Is there a gap in a weighted Fredkin chain?

Each site of an infinite chain has the states |u⟩, |d⟩, and H = Σhᵢ, where hᵢ acts on 3 consecutive sites as P₁ + 2P₂ + P₃, with orthogonal projectors on
P₁: |udu⟩ − |uud⟩
P₂: |dud⟩ − 4|udd⟩
P₃: the span of |duu⟩, |ddu⟩
Bound Δ, the infimum of the positive spectrum over all finite defects and domain walls between zero-energy states.

All bounds are rounded outwards (lower ones down, upper ones up). The percentage width comes from the printed bounds, as does the percentage after “at least”, which is rounded down.

The moves conserve the count N(d). Up to period 3, the repeating patterns on which no term acts are u and d.

Upper bounds. H maps a finite defect in such patterns only to other shapes and positions of it, and any positive level among these is at least Δ (z is the Bloch phase per step, tried at ±1). A search of hundreds of defects for low levels gave these examples:
- …ddd u ddd… only hops, in steps of 1. On it 17H = 51 − 8z − 8z⁻¹. At z = 1 this is 35/17.
- …ddd uuu… cannot move. On it H = 2.
- …uuu d uuu… only hops, in steps of 1. On it 2H = 4 − z − z⁻¹. At z = 1 this is 1.

On 4 sites, h₁+h₂ splits the strings on which it acts into connected classes:
uuud uudu uduu: [[1,−1,0], [−1,2,−1], [0,−1,3]]/2, characteristic polynomial (x − 1)(4x² − 8x + 1), eigenvalues (2 − √3)/2, 1, (2 + √3)/2
uudd udud: [[81,−33], [−33,21]]/34, characteristic polynomial 17x² − 51x + 9, eigenvalues (51 − 3√221)/34, (51 + 3√221)/34
uddu duud dudu: [[98,0,−16], [0,51,−17], [−16,−17,21]]/34, characteristic polynomial 34x³ − 170x² + 223x − 55, eigenvalues 0.319, 1.70, 2.98
uddd dudd ddud: [[32,−8,0], [−8,34,−8], [0,−8,19]]/17, characteristic polynomial 289x³ − 1445x² + 2214x − 1024, eigenvalues 0.873, 1.62, 2.51
duuu (and 1 more with this spectrum): 1
dduu: 2

On 5 sites, h₁+h₂+h₃ has these lowest classes:
uuuud uuudu uuduu uduuu: [[1,−1,0,0], [−1,2,−1,0], [0,−1,4,−1], [0,0,−1,3]]/2, characteristic polynomial (x − 1)(2x³ − 8x² + 8x − 1), eigenvalues 0.145, 1, 1.40, 2.45
uuudd uudud uuddu uduud ududu: [[81,−33,0,0,0], [−33,38,0,−17,0], [0,0,115,0,−33], [0,−17,0,68,−17], [0,0,−33,−17,38]]/34, eigenvalues 0.393, 0.690, 2.18, 2.98, …
uuddd ududd uddud duudd dudud: [[81,−33,0,0,0], [−33,85,−16,0,0], [0,−16,102,0,−16], [0,0,0,115,−33], [0,0,−16,−33,25]]/34, eigenvalues 0.338, 1.41, 2.90, 3.59, …
udduu duuud duudu duduu: [[132,0,0,−16], [0,51,−17,0], [0,−17,68,−17], [−16,0,−17,55]]/34, characteristic polynomial 68x⁴ − 612x³ + 1891x² − 2379x + 1034, eigenvalues 1.01, 1.51, 2.49, 3.98
udddu duddu dduud ddudu: [[98,−16,0,0], [−16,102,0,−16], [0,0,85,−17], [0,−16,−17,55]]/34, characteristic polynomial 578x⁴ − 5780x³ + 20935x² − 32264x + 17555, eigenvalues 1.27, 2.48, 2.75, 3.50
udddd duddd ddudd dddud: [[32,−8,0,0], [−8,34,−8,0], [0,−8,51,−8], [0,0,−8,19]]/17, characteristic polynomial 289x⁴ − 2312x³ + 6485x² − 7538x + 3072, eigenvalues 0.989, 1.42, 2.29, 3.30
duuuu (and 1 more with this spectrum): 1

A short certificate, checked exactly, is M = 0.4{h₁,h₂} + 0.4{h₂,h₃} + 0.2{h₃,h₄} + 0.55{h₁,h₃} + 0.45{h₂,h₄} + {h₁,h₄} + ΣᵢΣ_P aᵢ(P) g(P) Pᵢ ≥ 0, where h = Σg(P) P:
projector | g | a₁, a₂, a₃, a₄ | g − Σa
P₁ | 1 | −0.1, −0.01, 0.39, 0.06 | 0.66
P₂ | 2 | 0.2, 0.25, 0.3, 0.59 | 0.66
P₃ | 1 | 0.01, −0.02, 0.3, 0.05 | 0.66
The anticommutators have total weight 1 at each distance up to 3, as in H², and farther terms commute and have products ≥ 0. So the translates of M add up to at most H² − 0.66H, and Δ ≥ 0.66.

Lower bounds. Let εₘ be the least nonzero level of m consecutive terms with open ends. Terms more than 2 apart commute, so their products are ≥ 0, and ‖h‖ ≤ 2. Squaring the block and adding its translates, as Knabe did, then gives Δ ≥ (mεₘ − 2² × 2)/(m − 2), which no length below makes positive. More flexibly, a semidefinite program makes Σᵢⱼhᵢhⱼ/(m − |i − j|) − γΣhᵢ/m + Y⊗1 − 1⊗Y ≥ 0 on the block, where Y acts on the excited states of m − 1 terms, within each class of strings that they connect. Over all translates Y cancels and only distant products are missing, so H² ≥ γH and Δ ≥ γ.
m | largest matrix | εₘ ≥ | in the class of | unknowns in Y | γ | seconds
3 | 5 | 0.1453 | uuuud | 24 | 0.713 | 0.06
4 | 9 | 0.1463 | uuuuud | 74 | 0.999999 | 0.07
5 | 14 | 0.1464 | uuuuuud | – | not run | 0.02
6 | 28 | 0.1464 | uuuuuuud | – | not run | 0.03
7 | 48 | 0.1464 | uuuuuuuud | – | not run | 0.04
8 | 90 | 0.1464 | uuuuuuuuud | – | not run | 0.08
9 | 165 | 0.1464 | uuuuuuuuuud | – | not run | 0.2

What mattered at m = 4. Each version of that inequality is limited by a worst block state (uncertified), whose products at distance 0, 1, … add up to about the best γ, in units of its energy. With Y = 0 it has <1, 4, 59, 37% of its energy on successive terms, whereas Y forces equal shares.
version | % of its energy in the leading parts of h | products by distance | γ
Y = 0 | P₁: 83, P₃: 17 | 1.000, −1.266, 0.210, ≈0 | none
no products beyond distance 2 | P₁: 60, P₃: 39, P₂: 1 | 1.007, −0.413, 0.133 | 0.727
full | P₃: 100 | 1.000, ≈0, ≈0, ≈0 | 0.999999

So 0.999999 ≤ Δ ≤ 1, a width of under 0.001% of the upper bound. The level ε₉ ≤ 0.1465, with ≈0, ≈0, ≈0, ≈0, ≈0, <1, 5, 57, 38% of its energy on successive terms, lies at least 85% below Δ: the ends put it inside the bulk gap.